The dipole moment μ_z of hydrogen sulfide from density matrices under an energy cap

Hydrogen sulfide, H₂S, lies in the yz plane, with z pointing from S along the bisector of its two equal bonds. It has S–H = 1.35 Å and ∠HSH = 92°. Ĥ is the Coulomb Hamiltonian of 8 electrons (10 more are frozen) in 6 orbitals: 4a₁² 2b₂² 5a₁² 2b₁² of Hartree–Fock (RHF) in cc-pVDZ, and the 2 virtual combinations closest to the STO-3G space. Its rounded integrals define a finite-basis problem, not the continuum one. Energies are in mEh, with totals counted from E(RHF) = −398.694 Eh. The Fock levels are 4a₁ −976 (73% on S), 2b₂ −581 (52% on H), 5a₁ −495 (79% on S), 2b₁ −380 (100% on S), 3b₂ 370 (52% on S) and 6a₁ 446 (52% on H). Percentages are uncertified weights of orbitals on sets of like atoms and, below, of vectors in excitations i → a of the RHF determinant (only the largest are listed).

ψ is the lowest of 37 ¹A₁ states (in C₂v), and A is the dipole moment μ_z, Σqz over all charges q, about the centre of nuclear charge (in D). Operators are projected on these states. Enclose ⟨A⟩ in ψ by semidefinite programs over the 135 elements of the one- and two-electron density matrices, given the electron number N, the spin S and an upper bound U on the energy. Bounds are rounded outwards. Widths are taken from the printed bounds; other table entries, intermediate steps and diagnostics use unrounded values.

The one-electron matrix of A has the rounded eigenvalues −4.47, −4.1, −1.74, 0.36, 0.67, 3.14, and the frozen electrons add 5.00. Filling the unrounded ones from either end with 4 pairs gives A₋ = −14.9 ≤ A ≤ A₊ = 9.9. Shell by shell, RHF gives 5.002 (frozen electrons) − 2×0.960 (4a₁) − 2×1.962 (2b₂) + 2×0.708 (5a₁) + 2×0.361 (2b₁) ≈ 1.30. Every state has ⟨O†O⟩ ≥ 0 for O ~ aa (D), a†a† (Q) and a†a (G), and ⟨O†O + OO†⟩ ≥ 0 for aaa (T1) and a†aa (T2). For O ~ a†a that keep its spin and spatial symmetry, the eigenstate ψ also obeys 4 Brillouin equations ⟨[Ĥ, O]⟩ = 0 (B) and, being the lowest, stability, ⟨[O†, [Ĥ, O]]⟩ ≥ 0 (St). So ⟨A⟩ lies between the extremes of A over all density matrices that pass these tests and have ⟨Ĥ⟩ ≤ U; no gap is needed. With U = −33.77, from full CI, verified dual solutions give these intervals, whose widths are in units of 0.0806, the distance from RHF's 1.2965 to the uncertified true 1.2159:
conditions | largest block | seconds | energy ≥ | ⟨A⟩ | width
D and occupations ≤ 2 | 10 | 0.056 | −2001 | [−14.5, 9.8] | 300
DQ | 10 | 0.060 | −58 | [−0.3, 2.6] | 36
DQG | 14 | 0.11 | −35.1 | [0.88, 1.55] | 8.3
DQG + B | 14 | 0.11 | −35.1 | [1.160, 1.259] | 1.2
DQG + T1 + T2 | 72 | 0.89 | −33.783 | [1.185, 1.247] | 0.77
DQG + T1 + T2 + B | 72 | 0.85 | −33.783 | [1.2116, 1.2201] | 0.11

B removes 85% of the DQG width. It cannot raise the energy bound, since the relaxed set is closed under orbital rotations. T1 and T2 take the distance from that bound to U from 1.33 to 0.013, for which a square-root law predicts a width of 0.67×√(0.013/1.33) ≈ 0.066; it is 0.062. Keeping occupations between 0 and 2, DQG + B gives [1.14, 1.27] without D, [0.87, 1.30] without Q and [0.82, 1.37] without G.

On states of this N and S, with the squares O†O sorted by O's spin, the DQG certificates read, with rounded multipliers, A − 0.88 ⪰ 0.131(U − Ĥ) + squares, whose mean in ψ includes 60% from singlet G, 16% from triplet G and 12% from singlet Q; and 1.55 − A ⪰ 0.128(U − Ĥ) + squares, whose mean in ψ includes 62% from singlet G, 17% from triplet G and 9.7% from triplet Q. DQG's extreme one-electron density matrices (uncertified) differ most in:
element | of A | at the minimum | in ψ | at the maximum
2b₂–3b₂ | 2.37 | −0.037 | −0.001 | 0.037
5a₁–6a₁ | 2.03 | −0.051 | −0.014 | 0.022
4a₁–6a₁ | 0.25 | 0.007 | 0.005 | 0.003
5a₁ | 0.71 | 1.979 | 1.982 | 1.983
The minimum has |⟨[Ĥ, O]⟩| = 70 for the rotation of 2b₂ into 3b₂, and a violated doublet T2 condition, led by a†(3b₂) a(6a₁) a(2b₂). The maximum has |⟨[Ĥ, O]⟩| = 72 for the rotation of 2b₂ into 3b₂, and a violated doublet T2 condition, led by a†(3b₂) a(6a₁) a(2b₂).

Looser caps give these intervals, beside the extremes over genuine states under the same cap:
cap U | all ¹A₁ states (uncertified) | DQG | DQG + B | DQG + B + St
none | – | [−14.9, 9.9] | [−11.7, 4.1] | [−7.5, 2.7]
0 (RHF) | [−0.5, 2.9] | [−0.6, 3.0] | [0.84, 1.42] | [0.84, 1.41]
−33.3 (CISD) | [1.01, 1.42] | [0.82, 1.60] | [1.15, 1.27] | [1.15, 1.27]
−33.77 (full CI) | [1.192, 1.240] | [0.88, 1.55] | [1.160, 1.259] | [1.160, 1.259]

Under the RHF and CISD caps, DQG + B gives a narrower interval than perfect knowledge of which density matrices belong to states would. With no cap, B and St leave 41% of DQG's interval, and B alone 64%. The RHF value, 1.29647, is first excluded by DQG + B, and DQG + T1 + T2 + B proves that correlation in this space lowers ⟨A⟩ by 0.0763 to 0.0849 D. ⟨A⟩ is positive, as DQG is the first to prove.